4 particles with the Coulomb repulsion 1/r in a periodic 2D cell

4 identical classical particles lie in a periodic cell of area 4, which is a 1 : √3 rectangle. They and their images interact by v(r) = 1/r, in a uniform neutralizing background. Enclose e₀, the least value of the energy per particle e.

Bounds, including those on the frustration, are rounded outwards (lower ones down, upper ones up). Gaps come from the printed bounds.

The edges are 1.52, 2.632, and the wave exp(2πik·x) with indices (n₁ n₂) has k² = q/6.928, where q = 3n₁² + n₂². Take Ewald's split v = s + w with s = erfc(√π r)/r, and let a hat denote the Fourier transform. Then e = b + ½ Σ s(r) + ½ Σ m ŵ(k). The first sum is over a particle's partners and images, averaged over particles, and the second over k ≠ 0, with m = |Σ exp(2πik·x)|²/16. The constant is b = [−ŝ(0) − w(0)]/2 = −2. Both sums are nonnegative, and a particle's own images give 9.17×10⁻⁵, so e₀ ≥ −2.0000.

A Bravais lattice fits if its reciprocal basis has integer indices with determinant ±4. The best found are:
basis | q | first three r (partners) | ½ Σ s | ½ Σ m ŵ | e, at most
(1 2) (1 −2) | 7, 7 | 1.005 (4), 1.316 (2), 1.52 (2) | 0.024207783 | 0.024207783 | −1.95158443
(0 2) (2 1) | 4, 13 | 0.76 (2), 1.37 (4), 1.52 (2) | 0.076 | 0.076 | −1.848
(1 1) (1 −3) | 4, 12 | 0.76 (2), 1.316 (2), 1.52 (6) | 0.076 | 0.076 | −1.848
(1 0) (0 4) | 3, 16 | 0.658 (2), 1.316 (2), 1.52 (2) | 0.1514 | 0.1514 | −1.697
None of 304 numerical descents beats the first.

Following Delsarte and Yudin, move a function g(x) = Σ g_k cos(2πk·x)/4 from the first sum to the second. Both stay nonnegative if g lies below s summed over images and g_k ≥ −ŵ(k), and the bound rises by [g₀ − g(0)]/2. Linear programs find g, and Taylor bounds on boxes prove the inequality. Gaps are relative to the 0.0484 between b and the upper bound. Unused waves have g_k = 0, so their ½ Σ m ŵ is dropped, which is listed for the best trial on the same scale. The relaxed (dual) optimum can give an unused wave an impossible m ≤ −0.002, and the first with k² < 5.5 is named.
q up to | waves | lower bound | gap | dropped | violated | seconds
1 | 2 | −1.9846 | 68% | 50% | m(1 0) = −0.50 | 0.2
4 | 10 | −1.9759 | 50% | 50% | – | 0.1
7 | 14 | −1.952415 | 1.7% | 1.7% | – | 0.2 (second of two passes)
13 | 26 | −1.9516779 | 0.19% | 0.19% | – | 0.06
21 | 40 | −1.95158512 | 0.0014% | under 0.1% | – | 0.06 (second of two passes)
So −1.95158512 ≤ e₀ ≤ −1.95158443. The smallest gaps also reflect the solver's tolerance, which tightens from row to row.

Some waves of the best certificate, with m averaged over those related by symmetry (uncertified; 0 means zero within the solvers' tolerance):
indices | number | q | k | ŵ | ŵ + g_k | m, relaxed | m, trial
(0 1) | 2 | 1 | 0.380 | 0.897 | 0.845 | 0 | 0
(1 0) | 2 | 3 | 0.658 | 0.151 | 0.0828 | 0 | 0
(0 2) | 2 | 4 | 0.760 | 0.0748 | 0.00836 | 0 | 0
(1 1) | 4 | 4 | 0.760 | 0.0748 | 0.00011 | 0 | 0
(1 2) | 4 | 7 | 1.005 | 0.0117 | 0 | 1 | 1
(0 3) | 2 | 9 | 1.140 | 0.00375 | 5.2×10⁻⁵ | 0 | 0
(1 3) | 4 | 12 | 1.316 | 0.000738 | 4.4×10⁻⁵ | 0 | 0
(2 0) | 2 | 12 | 1.316 | 0.000738 | 0 | 1 | 1
(2 1) | 4 | 13 | 1.370 | 0.000435 | 0.00025 | 0 | 0

The infinite triangular crystal has e = −1.96051579. This cell provably frustrates it, by between 0.00893 and 0.00894 per particle.